8 to 58 fermions held together by springs and a Gaussian core in two dimensions

N identical fermions move in the two-dimensional continuum at zero total momentum, with H = Σpᵢ²/2m + Σv(rᵢⱼ) over all pairs and v(r) = r² + 2 exp(−(r/0.5)²). Units are ħ = m = 1. They have four spin states. Bound the bottom E of the spectrum when these hold 2 + 2 + 2 + 2, 4 + 4 + 4 + 3, 9 + 9 + 9 + 9 or 15 + 15 + 14 + 14 particles.

Bounds are rounded outwards (lower ones down, upper ones up), with each boson energy in the summary rounded up. Gaps come from the printed numbers.

Pairs. At zero total momentum H is the sum over pairs of ap² + v with a = 2/N (Hall–Post), so an even pair is above that operator's lowest even level, and an odd pair above its lowest odd one. Even pairs outnumber odd ones by at most Σ(column − row) over the Young diagram whose columns are the spin populations.
Stars. H is also half the sum, over each choice of a central particle, of the others moving independently around it in ap² + v with a = 1/(N − 1) (Lévy-Leblond). They must fill its levels by Pauli's rule. Let Fₙ be the sum of the lowest n states; labels such as 1p count the levels within a partial wave. A spin state with n particles then contributes [(N − n)Fₙ + nFₙ₋₁]/2.
Upper bounds come from determinants of oscillator orbitals, the lowest being exp(−r²/2s), filled in the order x, y, xx, xy, …. With Q quanta, their internal kinetic energy is (Q + (N − 1))/2s, and their potential energy is a sum of Talmi integrals Iₖ, the means of v in the densities r²ᵏ exp(−r²/2s). As v is convex in r², any tangent α + λr² lies below it, and that solvable problem bounds E from the same side (envelope theory).

N = 2 + 2 + 2 + 2. At a = 1/4 the even and odd levels are at least 1.541 and 2.191. The diagram gives 8, so at least 10 of the 28 pairs are odd, and E ≥ 18 × 1.541 + 10 × 2.191 ≥ 49.64. At a = 1/7 the lowest states are at or above 1.365 (1s) and 1.770 (1p ×2), so E ≥ 12 F₂ + 4 F₁ = 12 × 3.135 + 4 × 1.365 ≥ 43.08. The determinant has Q = 4 and ⟨H⟩ = 5.5/s + (33/2)I₀ + 7I₁ + (9/2)I₂. At s = 0.306, I₀, I₁, … ≈ 1.1920, 1.3922, 1.8848, so ⟨H⟩ ≈ 17.97 + 37.90 and E ≤ 55.87. The tangent at r = 0.944 has α ≈ 0.2584 and λ ≈ 0.7735, so E ≥ 28α + 11√(16λ) ≥ 45.93.

N = 4 + 4 + 4 + 3. At a = 2/15 the even and odd levels are at least 1.347 and 1.728. The diagram gives 0, so on average at least 52.5 of the 105 pairs are odd, and E ≥ 52.5 × 1.347 + 52.5 × 1.728 ≥ 161.4. At a = 1/14 the lowest states are at or above 1.213 (1s), 1.419 (1p ×2) and 1.785 (1d ×2), so E ≥ 16.5 F₄ + 12 F₃ + 1.5 F₂ = 16.5 × 5.836 + 12 × 4.051 + 1.5 × 2.632 ≥ 148.8. The determinant has Q = 14 and ⟨H⟩ = 14/s + (2619/64)I₀ + (663/16)I₁ + (297/32)I₂ + (135/16)I₃ + (315/64)I₄. At s = 0.228, I₀, I₁, … ≈ 1.164, 1.163, 1.457, 1.855, 2.291, so ⟨H⟩ ≈ 61.4 + 136.3 and E ≤ 197.7. The tangent at r = 0.923 has α ≈ 0.2919 and λ ≈ 0.7351, so E ≥ 105α + 28√(30λ) ≥ 162.1.

N = 9 + 9 + 9 + 9. At a = 1/18 the even and odd levels are at least 1.170 and 1.327. The diagram gives −90, so at least 360 of the 630 pairs are odd, and E ≥ 270 × 1.170 + 360 × 1.327 ≥ 793.6. At a = 1/35 the lowest states are at or above 1.074 (1s), 1.147 (1p ×2), 1.316 (1d ×2), 1.545 (1f ×2), 1.666 (2s) and 1.797 (2p ×2), so E ≥ 54 F₉ + 18 F₈ = 54 × 12.553 + 18 × 10.756 ≥ 871.4. The determinant has Q = 68 and ⟨H⟩ = 51.5/s + ⟨V⟩. At s = 0.15, ⟨H⟩ ≈ 343.33 + 803.64 and E ≤ 1147.0. The tangent at r = 0.909 has α ≈ 0.3160 and λ ≈ 0.7064, so E ≥ 630α + 103√(72λ) ≥ 933.6.

N = 15 + 15 + 14 + 14. At a = 1/29 the even and odd levels are at least 1.099 and 1.190. The diagram gives −307, so at least 980 of the 1653 pairs are odd, and E ≥ 673 × 1.099 + 980 × 1.190 ≥ 1905. At a = 1/57 the lowest states are at or above 1.016 (1s), 1.057 (1p ×2), 1.164 (1d ×2), 1.317 (1f ×2), 1.494 (2s), 1.503 (1g ×2), 1.563 (2p ×2), 1.695 (2d ×2) and 1.713 (1h ×2), so E ≥ 43 F₁₅ + 59 F₁₄ + 14 F₁₃ = 43 × 20.821 + 59 × 19.108 + 14 × 17.413 ≥ 2266. The determinant has Q = 152 and ⟨H⟩ = 104.5/s + ⟨V⟩. At s = 0.119, ⟨H⟩ ≈ 878 + 2102 and E ≤ 2980. The tangent at r = 0.905 has α ≈ 0.3231 and λ ≈ 0.6978, so E ≥ 1653α + 209√(116λ) ≥ 2414.

Summary. The first bound puts every pair in the even level. The gap is between the best lower bound and the upper one, relative to the trial state's kinetic energy.
N | no Pauli rule | parity | stars | envelope | upper bound | gap
2 + 2 + 2 + 2 | 43.14 | 49.64 | 43.08 | 45.93 | 55.87 | 35% (parity)
4 + 4 + 4 + 3 | 141.4 | 161.4 | 148.8 | 162.1 | 197.7 | 58% (envelope)
9 + 9 + 9 + 9 | 737.1 | 793.6 | 871.4 | 933.6 | 1147.0 | 62% (envelope)
15 + 15 + 14 + 14 | 1816 | 1905 | 2266 | 2414 | 2980 | 64% (envelope)
Subtracting the energy of a Gaussian state of as many bosons proves that antisymmetry costs at least 49.64 − 44.32 = 5.32 for N = 8, 162.1 − 148.1 = 14.0 for N = 15, 933.6 − 803.8 = 129.8 for N = 36 and 2414 − 2043 = 371 for N = 58.